Entropy of the lattice gas with at most three particles to a bond on the ruby lattice

The infinite ruby lattice has sites A to F in each cell (x,y). The bonds are A–B, A–C, A–D(−1,0), A–E(0,−1), B–C, B–D, B–F(0,−1), C–E, C–F(−1,0), D–E, D–F, E–F and their translates, where a bare letter means cell 0. Each site holds n = 0 to 3 particles, and cᵢⱼ is 1 if nᵢ + nⱼ > 3 and otherwise 0. The Boltzmann weight has a factor (1 − cᵢⱼ) for each bond. Z sums these weights on a box of N sites with free boundaries. Bound p = lim (ln Z)/N, the entropy per site.

Bounds are rounded outwards (lower ones down, upper ones up). Gaps and percentages come from the printed numbers.

Give the states 0, 1, 2, 3 independent probabilities (1/3, 1/3, 1/3, 0) on A and F; (1/2, 1/2, 0, 0) on B, C, D and E, which breaks no exclusion. No state has an entropy above p, so p ≥ 0.8283.

Order the sites by y, then x, then letter, and write the weight as a product of one factor W per site, which depends on that site and on a few earlier ones, its shield. Summing over the last site turns its W into a number R(shield), and so on backwards, so each site multiplies Z by between min R and max R. Moving a positive factor from some sites in one W to their translates in another leaves p unchanged, and can make R more even. Each site is numbered 0, and its shield 1, 2, … is the first k of its list, but always includes those before the semicolon, with which it interacts.
A: D(−1,0), E(0,−1); F(−1,0), F(0,−1), E(1,−1)
B: A, F(0,−1); F(−1,0), E(1,−1), F(1,−1)
C: B, A, F(−1,0); E(1,−1), F(1,−1)
D: B; C, E(1,−1), F(1,−1), E(2,−1)
E: D, C; F(1,−1), E(1,−1), F(−1,0)
F: E, D; F(1,−1), E(1,−1), E(2,−1)
States that break an exclusion within the shield cannot occur, and are left out.

With nothing moved, only the sites that interact with site 0 matter.
A: W = (1 − c₀₁)(1 − c₀₂), so R(00) = 4, R(01) = R(10) = R(11) = 3, R(02) = R(12) = R(20) = R(21) = R(22) = 2, and otherwise R = 1.
B: W = (1 − c₀₁)(1 − c₀₂), so R(00) = 4, R(01) = R(10) = R(11) = 3, R(02) = R(12) = R(20) = R(21) = R(22) = 2, and otherwise R = 1.
C: With the exclusion already obeyed on 1–2, W = (1 − c₀₁)(1 − c₀₂)(1 − c₀₃). The 40 sums run from R(003) = 1 to R(000) = 4.
D: W = (1 − c₀₁), so R(0) = 4, R(1) = 3, R(2) = 2, R(3) = 1.
E: W = (1 − c₀₁)(1 − c₀₂), so R(00) = 4, R(01) = R(10) = R(11) = 3, R(02) = R(12) = R(20) = R(21) = R(22) = 2, and otherwise R = 1.
F: With the exclusion already obeyed on 1–2, W = (1 − c₀₁)(1 − c₀₂), so R(00) = 4, R(01) = R(10) = R(11) = 3, R(03) = R(30) = 1, and otherwise R = 2.
Hence 1 × 1 × 1 × 1 × 1 × 1 ≤ e^(6p) ≤ 4 × 4 × 4 × 4 × 4 × 4, and 0.000 ≤ p ≤ 1.387.

At k = 1, move factors from 2 of C to 0 of A; 1 of C to 0 of B; 1 of B to 0 of A; 2 of B to 0 of F; 3 of C to 0 of F; 1 of D to 0 of B; 2 of F to 0 of D and 1 of F to 0 of E.
A: W = (1 − c₀₁)(1 − c₀₂) · (9/11)^n₀ · (15/16)^(n₀²), so R(00) = 1 + 0.7670 + 0.5171 + 0.3064 ≈ 2.591, R(01) = R(10) = R(11) = 1 + 0.767 + 0.517 = 2.284, R(02) = R(12) = R(20) = R(21) = R(22) = 1 + 0.767 = 1.767, and otherwise R = 1.000.
B: W = (1 − c₀₁)(1 − c₀₂) · (9/11)^n₀ · (16/15)^(n₁² + n₂²) · (8/9)^(n₀²), so R(00) = 2.335, R(01) = R(10) = 2.288, R(02) = R(20) = 2.236, R(03) = R(30) = 1.788, R(11) = 2.441, R(12) = R(21) = 2.385, R(13) = R(31) = 1.907, R(22) = 2.895, R(23) = R(32) = 2.314, R(33) = 3.195.
C: With the exclusion already obeyed on 1–2, W = (1 − c₀₁)(1 − c₀₂)(1 − c₀₃) · (11/9)^(n₁ + n₂) · (14/13)^(n₃²). The 40 sums run from R(030) = 1.826 to R(122) = 2×2.456 = 4.912.
D: W = (1 − c₀₁) · (9/8)^(−n₀² + n₁²), so R(0) = 1 + 0.8889 + 0.6243 + 0.3464 ≈ 2.860, R(1) = 1.125 + 1 + 0.702 = 2.827, R(2) = 1.602 + 1.424 = 3.026, R(3) = 2.887.
E: W = (1 − c₀₁)(1 − c₀₂) · (8/9)^(n₀²), so R(00) = 1 + 0.8889 + 0.6243 + 0.3464 ≈ 2.860, R(01) = R(10) = R(11) = 1 + 0.889 + 0.624 = 2.513, R(02) = R(12) = R(20) = R(21) = R(22) = 1 + 0.889 = 1.889, and otherwise R = 1.000.
F: With the exclusion already obeyed on 1–2, W = (1 − c₀₁)(1 − c₀₂) · (15/16)^(n₀²) · (13/14)^(n₀²) · (9/8)^(n₁² + n₂²), so R(00) = 1 + 0.871 + 0.574 + 0.287 = 2.732, R(01) = R(10) = 1.125 + 0.979 + 0.646 = 2.750, R(02) = R(20) = 1.602 + 1.394 = 2.996, R(03) = R(30) = 2.887, R(11) = 1.2656 + 1.1018 + 0.7269 ≈ 3.094, R(12) = R(21) = 1.802 + 1.569 = 3.371.
Hence, rounding outwards, 1.000 × 1.787 × 1.825 × 2.827 × 1.000 × 2.731 ≤ e^(6p) ≤ 2.591 × 3.196 × 4.912 × 3.026 × 2.860 × 3.371, and 0.537 ≤ p ≤ 1.180.

Next, arbitrary moved factors are optimized for each side separately, the lower one by a local search. The upper bound is then the Markov entropy decomposition, which replaces the entropy per site by that of a site given its shield. Gaps are relative to Δ ≈ 0.970, the midpoint of the best bounds.
k | shield states | p ≥ | p ≤ | gap/Δ | time
1 | 102 | 0.954 | 1.013 | 6.1% | 0.3 s
2 | 108 | 0.958 | 1.003 | 4.6% | 0.4 s
3 | 288 | 0.962 | 0.982 | 2.1% | 0.6 s
4 | 876 | 0.9695 | 0.9708 | 0.13% | 2 s
5 | 2,640 | 0.96985 | 0.97015 | 0.031% | 16 s

The Bethe approximation, 0.9723, lies 0.22% of Δ above the best upper bound. At k = 3, the upper bound is 1.387 with nothing moved, 1.025 with one-site factors, 0.984 with pairs and 0.982 with triples, as with all factors.

The local distribution that attains the k = 5 upper bound has, uncertified, ⟨nᵢ⟩ = 0.745, against 0.667 in the product state. With an added weight w^(nᵢ) for each site, w = 50/51 gives p ≤ 0.95546 and w = 51/50 gives p ≤ 0.98498. As p is convex in ln w, with slope ⟨nᵢ⟩, chords to p ≥ 0.96985 prove 0.726 ≤ ⟨nᵢ⟩ ≤ 0.765, averaged over sites.